Random springs in a harmonic body-centred cubic lattice: the zero-point energy

Atoms of mass 1 on the infinite body-centred cubic lattice have one displacement x each. A site has 8 neighbours. A bond costs ½K(x_i − x_j)², with K = 1. Independently, with probability 3/4, each bond has its stiffness multiplied by 4.
Bound the quantum ground-state energy per atom, e, with ħ = 1.

Bounds and ranges, including those in percent, are rounded outwards (lower ends down, upper ends up). Gaps and other percentages come from the printed bounds.

Let ξ = 1 or 4 be the factor on a bond's stiffness, so that ξ_k = ⟨ξᵏ⟩ = 13/4, 49/4, 193/4, 769/4, 3073/4. With D the force-constant matrix in mass-weighted coordinates, e = ½ tr √D per atom. This is 1.38730 to 1.38735 if every ξ = 1, and 2.77461 to 2.77469 if every ξ = 4. It is jointly concave in the ξ's and, as a trace norm, jointly convex in their square roots. By Jensen's inequality, the uniform crystal with ξ = 13/4 gives e ≤ 2.5011, and that with ξ = 49/16 = ⟨√ξ⟩² gives e ≥ 2.4277. The latter is also the energy of two pure domains, up to rounding.

At most μ₀ = 1 mode per atom can have ω > 0. The moments μ_k = tr Dᵏ per atom are sums over closed walks on the springs. Staying on one has the weight K(1/m_i + 1/m_j), and stepping to another at the same atom ±K/m. Using one bond j times brings a factor ξ_j:
μ₁ = 8ξ₁ = 26
μ₂ = 16ξ₂ + 56ξ₁² = 1575/2
μ₃ = 32ξ₃ + 336ξ₁ξ₂ + 336ξ₁³ = 105821/4
μ₄ = 64ξ₄ + 896ξ₁ξ₃ + 504ξ₂² + 4144ξ₁²ξ₂ + 1776ξ₁⁴ = 15404419/16
μ₅ = 128ξ₅ + 2240ξ₁ξ₄ + 2800ξ₂ξ₃ + 14000ξ₁²ξ₃ + 15680ξ₁ξ₂² + 37920ξ₁³ξ₂ + 9600ξ₁⁵ = 149448069/4

Now 2e sums ω over the modes, and μ_k sums ω²ᵏ. By Hölder's inequality, e ≤ ½√(μ₀μ₁) ≤ 2.5496 and e ≥ ½√(μ₁³/μ₂) ≥ 2.3621. Polynomials that are nonnegative for ω ≥ 0 and have no odd power beyond ω, summed over the modes, do better:
(ω − 4)²(ω − 6)²(ω² + 20ω + 124) = ω⁶ − 128ω⁴ + 9328ω² − 48000ω + 71424 ≥ 0, so 96000e ≤ 71424μ₀ + 9328μ₁ − 128μ₂ + μ₃, or e ≤ 2.4960.
ω(ω − 5)²(ω − 6)²(151ω³ + 3322ω² + 26431ω + 79860) = 151ω⁸ − 19322ω⁶ + 970471ω⁴ − 28919700ω² + 71874000ω ≥ 0, so 143748000e ≥ 28919700μ₁ − 970471μ₂ + 19322μ₃ − 151μ₄, or e ≥ 2.4588.

Such polynomials with n double roots need the moments up to μ_2n, and the best roots are Gauss nodes. The moments are exact, from an expansion in the fluctuations of ξ with the listed number of terms.
n | μ_2n/μ_(2n−1) | terms | e ≥ | e ≤ | gap/upper bound | seconds from n − 1 to n
2 | 36.4 | 471 | 2.462 | 2.496 | 1.4% | 0.006
3 | 40.9 | 8127 | 2.4799 | 2.4899 | 0.40% | 0.03
4 | 44.1 | 136135 | 2.4844 | 2.4886 | 0.17% | 0.7
5 | 46.3 | 2242047 | 2.48616 | 2.48810 | 0.078% | 14
In all, 2.48616 ≤ e ≤ 2.48810.

The random mixture lies 2.40% to 2.49% above two pure domains. At other probabilities, with n = 4:
probability | μ₁ | μ₂ | e ≥ | e ≤ | excess over domains
0.1 | 10.4 | 134.64 | 1.5584 | 1.5627 | 2.1% to 2.5%
0.25 | 14 | 247.5 | 1.8014 | 1.8063 | 3.8% to 4.2%
0.5 | 20 | 486 | 2.1644 | 2.1690 | 4.0% to 4.3%
0.9 | 29.6 | 998.64 | 2.6602 | 2.6641 | 0.9% to 1.1%